Sums of squares for a spin-½ chain with YXY, XZ, ZX, ZZ and Z terms

Each site n ∈ ℤ has a spin ½, with Pauli matrices Xₙ, Yₙ, Zₙ, and

H = Σₙ [YₙXₙ₊₁Yₙ₊₂ − XₙZₙ₊₁ − ZₙXₙ₊₁ − ZₙZₙ₊₁ + 0.25 Zₙ].

Bound the ground-state energy per site, e, by writing H as a constant plus squares.

Bounds are rounded outwards (lower ones down, upper ones up), but values after ≈ are rounded to the nearest. Gaps come from the printed numbers.

Term by term, e ≥ −4.25. Anticommuting terms do better, with a term shared among its translates where that helps: (Y₁X₂Y₃ − Z₁X₂ + 0.25Z₂)² = 2.0625 and (−0.5X₁Z₂ − Z₁Z₂ − 0.5X₂Z₃)² = 1.5, so e ≥ −√2.0625 − √1.5 ≥ −2.661.

A square A†A has a nonnegative mean, and a Pauli string's lies in [−1, 1]. Write ≃ for equality once summed over translates.
A = 4 − Y₂Y₃ − 2X₃Z₄ − 2Z₃X₄ − 2Z₃Z₄ + 2Y₁X₂Y₃ has A†A = 33 − 8Y₂Y₃ − 16X₃Z₄ + 8Y₃Y₄ − 16Z₃X₄ − 16Z₃Z₄ + 16Y₁X₂Y₃ ≃ 33 − 16X₁Z₂ − 16Z₁X₂ − 16Z₁Z₂ + 16Y₁X₂Y₃.
The summand of H is then ≃ 0.0625 A†A − 2.0625 + 0.25 Z₁, so e ≥ −2.0625 − 0.25 = −2.3125.

A better choice:
B = 4 + 3Z₂ − 2Z₁X₂ − Y₂Y₃ + 2Y₂X₃Y₄ has B†B = 34 + 24Z₂ − 16Z₁X₂ − 8Y₂Y₃ + 16Y₂X₃Y₄ ≃ 34 + 24Z₁ − 8Y₁Y₂ − 16Z₁X₂ + 16Y₁X₂Y₃.
C = 12 − 6X₁Z₂ − 5Z₁X₂ − 6Z₁Z₂ − 2Y₂Y₃ + 5Y₂X₃Y₄ has C†C = 270 − 144X₁Z₂ + 60Y₁Y₂ − 120Z₁X₂ − 144Z₁Z₂ − 48Y₂Y₃ + 120Y₂X₃Y₄ ≃ 270 − 144X₁Z₂ + 12Y₁Y₂ − 120Z₁X₂ − 144Z₁Z₂ + 120Y₁X₂Y₃.
The summand of H is then ≃ (1/96) B†B + (1/144) C†C − 107/48, so e ≥ −107/48 ≈ −2.2292.

A better choice:
D = 10 + 11iY₃ + 5iY₁X₂ + 7X₂X₃ − 4iY₂X₃ − 5Z₃X₄ − 11Z₃Z₄ + 4Y₁X₂Y₃ has D†D = 473 + 56Z₂ + 140X₂X₃ − 154X₂Z₃ − 110X₃X₄ − 242X₃Z₄ − 100Z₃X₄ − 220Z₃Z₄ + 190Y₁X₂Y₃ − 40Y₂Y₃X₄ − 88Y₂Y₃Z₄ ≃ 473 + 56Z₁ + 30X₁X₂ − 396X₁Z₂ − 100Z₁X₂ − 220Z₁Z₂ + 190Y₁X₂Y₃ − 40Y₁Y₂X₃ − 88Y₁Y₂Z₃.
E = 11 + 4iY₃ + 3Z₃ + 2iY₁X₂ + X₂X₃ − 3Z₂X₃ − 4Z₃X₄ − 6Z₃Z₄ + 5Y₁X₂Y₃ has E†E = 237 + 24X₃ + 66Z₃ − 24X₄ − 36Z₄ + 22X₂X₃ − 8X₂Z₃ − 66Z₂X₃ + 24Z₂Z₃ − 32X₃X₄ − 48X₃Z₄ − 88Z₃X₄ − 132Z₃Z₄ + 126Y₁X₂Y₃ + 12Y₁Y₂X₃ + 30Y₁Y₂Z₃ ≃ 237 + 30Z₁ − 10X₁X₂ − 56X₁Z₂ − 154Z₁X₂ − 108Z₁Z₂ + 126Y₁X₂Y₃ + 12Y₁Y₂X₃ + 30Y₁Y₂Z₃.
The summand of H is then ≃ 0.00178 D†D + 0.00525 E†E − 2.08619 − 0.00718 Z₁ − 0.0009 X₁X₂ − 0.00112 X₁Z₂ − 0.0135 Z₁X₂ − 0.0414 Z₁Z₂ + 0.0003 Y₁X₂Y₃ + 0.0082 Y₁Y₂X₃ − 0.00086 Y₁Y₂Z₃, so e ≥ −2.15965, after subtracting the sizes of the leftover strings.

Matrix-product states of bond dimension χ give e ≤ −1.930 (χ = 2), −1.982 (χ = 4) and −1.983 (χ = 8 to 32). From its unrounded means, the best has ⟨D†D⟩ = 30.3 and ⟨E†E⟩ = 15.2. With their weights these contribute 0.054 + 0.080 = 0.134 to its excess of about 0.177 over −2.15965, and the leftover strings the rest. The best product state found has −1.833, which puts the correlation energy at about 0.150. Gaps to −1.983 below are fractions of that.

A semidefinite program finds the best squares built from all strings, of limited length, in a window of sites, with leftover terms of H bounded by their size:

most factors | most sites spanned | window | strings | e ≥ | gap | time
1 | 1 | 4 | 13 | −3.262 | 853% | 0.02 s
1 | 1 | 12 | 37 | −3.260 | 851% | 0.03 s
2 | 2 | 4 | 40 | −2.069 | 57% | 0.04 s
2 | 2 | 10 | 112 | −2.030 | 31% | 0.5 s
2 | 3 | 6 | 100 | −2.014 | 21% | 0.3 s
3 | 3 | 4 | 112 | −2.044 | 41% | 0.2 s
3 | 3 | 6 | 208 | −2.002 | 13% | 3 s
2 | 3 | 10 | 184 | −2.001 | 12% | 3 s

So −2.001 ≤ e ≤ −1.983. The lower bound comes from the row (2, 3, 10), by a separate certificate that is not printed. The row (2, 3, 6) falls from −2.014 to −2.031 when the squares may not use Yₙ anywhere, −2.027 without Xₙ, −2.025 without Zₙ, −2.021 without XₙXₙ₊₁, −2.019 without YₙXₙ₊₁, −2.019 without XₙYₙ₊₁, −2.017 without XₙZₙ₊₁ and −2.017 without ZₙXₙ₊₁. Other strings, which it uses no more than these, were not tested.

uncertified mean | best row's optimum | trial state
YₙXₙ₊₁Yₙ₊₂ | −0.282 | −0.222
XₙZₙ₊₁ | 0.448 | 0.449
ZₙXₙ₊₁ | 0.448 | 0.449
ZₙZₙ₊₁ | 0.654 | 0.672
Zₙ | −0.677 | −0.765
XₙXₙ₊₁ | 0.113 | 0.130
YₙYₙ₊₁Xₙ₊₂ | −0.265 | −0.242
YₙYₙ₊₁Zₙ₊₂ | 0.045 | 0.007